A Delsarte–Yudin test of the harmonic frame {0, 1, 4, 13} modulo 20 as a ground state of 1/(r² + 2) on ℂP³

N = 20 pure states of a system with 4 levels act as classical particles. Unit vectors x and y have the distance r = √(1 − |⟨x,y⟩|²). The energy E sums 1/(r² + 2) over all 190 pairs, and E₀ is its minimum. The candidate is the states with amplitudes ω^(ja)/√4, where ω = exp(2πi/20), a runs over 0, 1, 4, 13, and j = 0, …, 19.

Bounds are rounded outwards (lower ones down, upper ones up). Unlike other decimals, differences from a bound (also as percentages) use its printed value.

Among the a, the differences 1, 2, …, 10 modulo 20 occur 1, 0, 1, 1, 0, 0, 1, 1, 1, 0 times. So |Σ ω^(ja)|² = 3, 5, 3, 1, 8, 5, 3, 1, 3, 0 for j = 1, …, 10, and dividing by 16 gives the squared overlaps.

With t = |⟨x,y⟩|², a pair has f(t) = 1/(3 − t). The zonal polynomials of ℂP³ are P₁ = (4t − 1)/3, P₂ = (15t² − 10t + 1)/6, P₃ = (56t³ − 63t² + 18t − 1)/10, … Decimals are calculated from unrounded values, and then rounded.
t | partners n | f | P₁ | P₂ | P₃
0 | 1 | 1/3 | −1/3 | 1/6 | −1/10
1/16 | 4 | 16/47 | −1/4 | 37/512 | −11/1024
3/16 | 8 | 16/45 | −1/12 | −89/1536 | 271/5120
5/16 | 4 | 16/43 | 1/12 | −169/1536 | 93/5120
1/2 | 2 | 2/5 | 1/3 | −1/24 | −3/40
So E/N = ½ Σ n f = 620959/181890. The candidate's structure factors S_k = 1 + Σ n P_k are S₁ = 0, S₂ = 15/32, S₃ = 77/64, so it's a 1-design. Any configuration's S_k are sums of squares, and for h = Σ c_k P_k,
2E/N = 20c₀ − h(1) + Σ n (f − h) + Σ_(k≥1) c_k S_k.
A bound needs h ≤ f and c₁, c₂, … ≥ 0.

In an ideal 2-design, the 19 partners would have Σt = 4, Σt² = 1. Radau quadrature puts them at 0 and the root of 4t − 1, with weights 3, 16. The divided differences of f at 0, 1/4, 1/4 are
order 0: 1/3, 4/11, 4/11
order 1: 4/33, 16/121
order 2: 16/363
Newton's products expand as
t = 1/4 + (3/4) P₁
t(t − 1/4) = 3/80 + (5/16) P₁ + (2/5) P₂
So h = 221/605 + (38/363) P₁ + (32/1815) P₂. The slack f − h = (16/363)t(t − 1/4)²/(3 − t) is nonnegative on [0, 1). Hence E₀/N ≥ (20c₀ − h(1))/2 = (20 × 221/605 − 59/121)/2, and
3.40909 ≤ E₀/N ≤ 3.41393.

These bounds differ by 0.00484, which is 8.2% of the 0.0591 saved over random positions. Of the slack, 1.4% comes from t = 1/16, 0.9% from t = 3/16, 0.8% from t = 5/16, 11.4% from t = 1/2 and 85.5% from S₂. The candidate is not a ground state: numerical descent reaches a verified E/N ≤ 3.40910, which is below the candidate's E/N by 0.00483, or over 99% of the gap. So 3.40909 ≤ E₀/N ≤ 3.40910.

Lower degrees give 3.4056 (degree 1, contacts at 0.211).